A moment hierarchy for spins 1/2 on a polyhedron of 26 triangles and 3 quadrilaterals

All 18 sites have spin s = 1/2. H = Σ J Sᵢ·Sⱼ over 45 bonds:
J = 1 on the path 1–2–…–18, 1–3, 1–5, 1–6, 2–4, 2–6, 3–5, 4–6, 4–8, 4–9, 5–7, 5–9, 6–8, 7–9, 7–11, 8–12, 10–12, 10–15, 10–16, 11–13, 11–16, 12–15, 13–15, 13–16, 13–18, 14–17, 14–18, 15–17, 16–18
It has 262,144 states and 12 site symmetries. Enclose its ground-state energy E₀.

Bounds are rounded outwards (lower ones down, upper ones up). Gaps and percentages come from the printed bounds.

Luttinger–Tisza. As a matrix, J + diag(μ) ⪰ 0 for μ = 2 on {1,2,3,14,17,18} and 3 on {4…13,15,16}. Then H + ½Σ μSᵢ² is a sum of squares, and E₀ ≥ −½Σ μ s(s+1) = −½(6×2×0.75 + 12×3×0.75) ≥ −18.0000. With s² instead, unentangled states have ⟨H⟩ ≥ −6.0000.

Or split H into solvable pieces and their symmetry images, and add up the minima. S(A) sums the spins on the sites A:
  0.5 S(7,10)·S(9,11) ≥ −0.5×1×(1 + 1) = −1; likewise S(7,12)·S(8,11) and S(8,10)·S(9,12)
  0.5 S(1,2,6)² ≥ 0.5×(1/2)×(3/2) = 0.375; likewise S(1,3,5)², S(2,3,4)², S(13,14,18)², S(14,15,17)² and S(16,17,18)²
  0.5 S(4,5,9)² ≥ 0.5×(1/2)×(3/2) = 0.375; likewise S(4,6,8)², S(5,6,7)², S(10,15,16)², S(11,13,16)² and S(12,13,15)²
  0.25 S(7,8,9)² ≥ 0.25×(1/2)×(3/2) = 0.1875; likewise S(10,11,12)²
Pairs in several pieces get their full J: 2×0.5 = 1 on 7–8, 7–11 (and pairs equivalent by symmetry). Subtract the squares' s(s+1) terms, 19.5×0.75 = 14.625. So E₀ ≥ −3×1 + 6×0.375 + 6×0.375 + 2×0.1875 − 14.625 = −12.75. Luttinger–Tisza's optimum would make 0.5 S(1,2,6)² ≈ 0.00, below its minimum.

From above, couple spins of sizes a and b to c (a ⊗ b → c), step by step. In a coupled state Sᵢ acts as gᵢS(A) (projection theorem), with g = 1 at first. Joining A to B adds the energy K times the product S(A)·S(B), where K = Σ J gᵢgⱼ over the bonds between them:
  Align S(1,4) to 1: g = 1/2.
  Align S(2,5) to 1: g = 1/2.
  Align S(3,6) to 1: g = 1/2.
  Align S(8,10) to 1: g = 1/2.
  Align S(9,12) to 1: g = 1/2.
  Align S(13,17) to 1: g = 1/2.
  Align S(14,16) to 1: g = 1/2.
  Align S(15,18) to 1: g = 1/2.
  S₇ with S₁₁, 1/2 ⊗ 1/2 → 0: product (0 − 0.75 − 0.75)/2 = −0.75, K = 1, energy −0.75.
  S(13,17) with S(15,18), 1 ⊗ 1 → 1: product (2 − 2 − 2)/2 = −1, K = 4×1×(1/2)×(1/2) = 1, energy −1; g scales by 1/2 and 1/2.
  S(2,5) with S(3,6), 1 ⊗ 1 → 1: product (2 − 2 − 2)/2 = −1, K = 4×1×(1/2)×(1/2) = 1, energy −1; g scales by 1/2 and 1/2.
  S(1,4) with S(2,3,5,6), 1 ⊗ 1 → 0: product (0 − 2 − 2)/2 = −2, K = 8×1×(1/4)×(1/2) = 1, energy −2.
  S(13,15,17,18) with S(14,16), 1 ⊗ 1 → 0: product (0 − 2 − 2)/2 = −2, K = 8×1×(1/4)×(1/2) = 1, energy −2.
  S(8,10) with S(9,12), 1 ⊗ 1 → 0: product (0 − 2 − 2)/2 = −2, K = 4×1×(1/2)×(1/2) = 1, energy −2.
So E₀ ≤ −0.75 − 2×1 − 3×2 = −8.75, with S = 0.

Matrix-product states of spin 0 keeping 10, 30 and 100 multiplets (0.8 s) certify E₀ ≤ −9.8057, −9.8090 and −9.8090. From below, minimize ⟨H⟩ over moments that obey ⟨O†O⟩ ≥ 0 for O in a growing span of operators, and two commutator conditions that any ground state meets. Quadratics are Sᵢ·Sⱼ, Sᵢ×Sⱼ and the symmetric traceless tensors SᵢᵃSⱼᵇ. Gaps are relative to the best trial energy, −9.8090:
  the identity and the 18 spins, which is Luttinger–Tisza with the best μ (21 moments, <0.1 s): E₀ ≥ −18.0000, gap 84%
  + quadratics on the 45 bonds (241 moments, 0.2 s): E₀ ≥ −10.4248, gap 6.3%
  + quadratics on 93 pairs within distance 2 (671 moments, 0.8 s): E₀ ≥ −10.1838, gap 3.8%
  + quadratics on all 153 pairs (867 moments, 2 s): E₀ ≥ −10.1226, gap 3.2%
  + ⟨[H, Sᵢ·Sⱼ×Sₖ]⟩ = 0 (867 moments, 2 s): E₀ ≥ −10.1087, gap 3.1%
  + ⟨[O†, [H, O]]⟩ ≥ 0 (867 moments, 10 s): E₀ ≥ −10.0596, gap 2.6%
So −0.55887 ≤ E₀/18 ≤ −0.54494. Entanglement gains at least −6 + 9.809 = 3.809, and the enclosure's width, 0.2506, is 6.6% of that.

The quadratics gain 7.8774 in reaching −10.1226. That bound falls to −10.2506 (2% of the gain lost) without Sᵢ·Sⱼ, falls to −10.1949 (under 1% of the gain lost) without Sᵢ×Sⱼ and falls to −10.1374 (under 1% of the gain lost) without the tensors.

Uncertified mean ⟨Sᵢ·Sⱼ⟩ in the last relaxation (trial state in brackets), for 81 of the 153 pairs:
  distance 1: −0.247 (−0.248) on 6 pairs like 1–2, −0.234 (−0.233) on 12 pairs like 1–5, −0.194 (−0.211) on 6 pairs like 4–5, −0.169 (−0.136) on 12 pairs like 4–8, −0.209 (−0.187) on 6 pairs like 7–8, −0.441 (−0.501) on 3 pairs like 7–11
  distance 2: 0.232 (0.237) on 6 pairs like 1–4
  distance 3: 0.045 (0.041) on 12 pairs like 1–10
  distance 4: 0.037 (0.027) on 12 pairs like 1–13
  distance 5: 0.020 (0.018) on 6 pairs like 1–14
The pieces' gap of 30% arises as the trial state's unrounded correlations give 0.5 S(7,10)·S(9,11) ≈ −0.69 against −1, 0.5 S(1,2,6)² ≈ 0.41 against 0.375, 0.5 S(4,5,9)² ≈ 0.64 against 0.375 and 0.25 S(7,8,9)² ≈ 0.28 against 0.1875.

With ⟨H⟩ at most the trial energy, quadratics and commutators certify that in any ground state ⟨Sᵢ·Sⱼ⟩, averaged over the 12 pairs like 4–8, is in [−0.242, −0.102], out of [−0.75, 0.25]. Likewise S(S+1) ≤ 1.5, so the total spin is 0.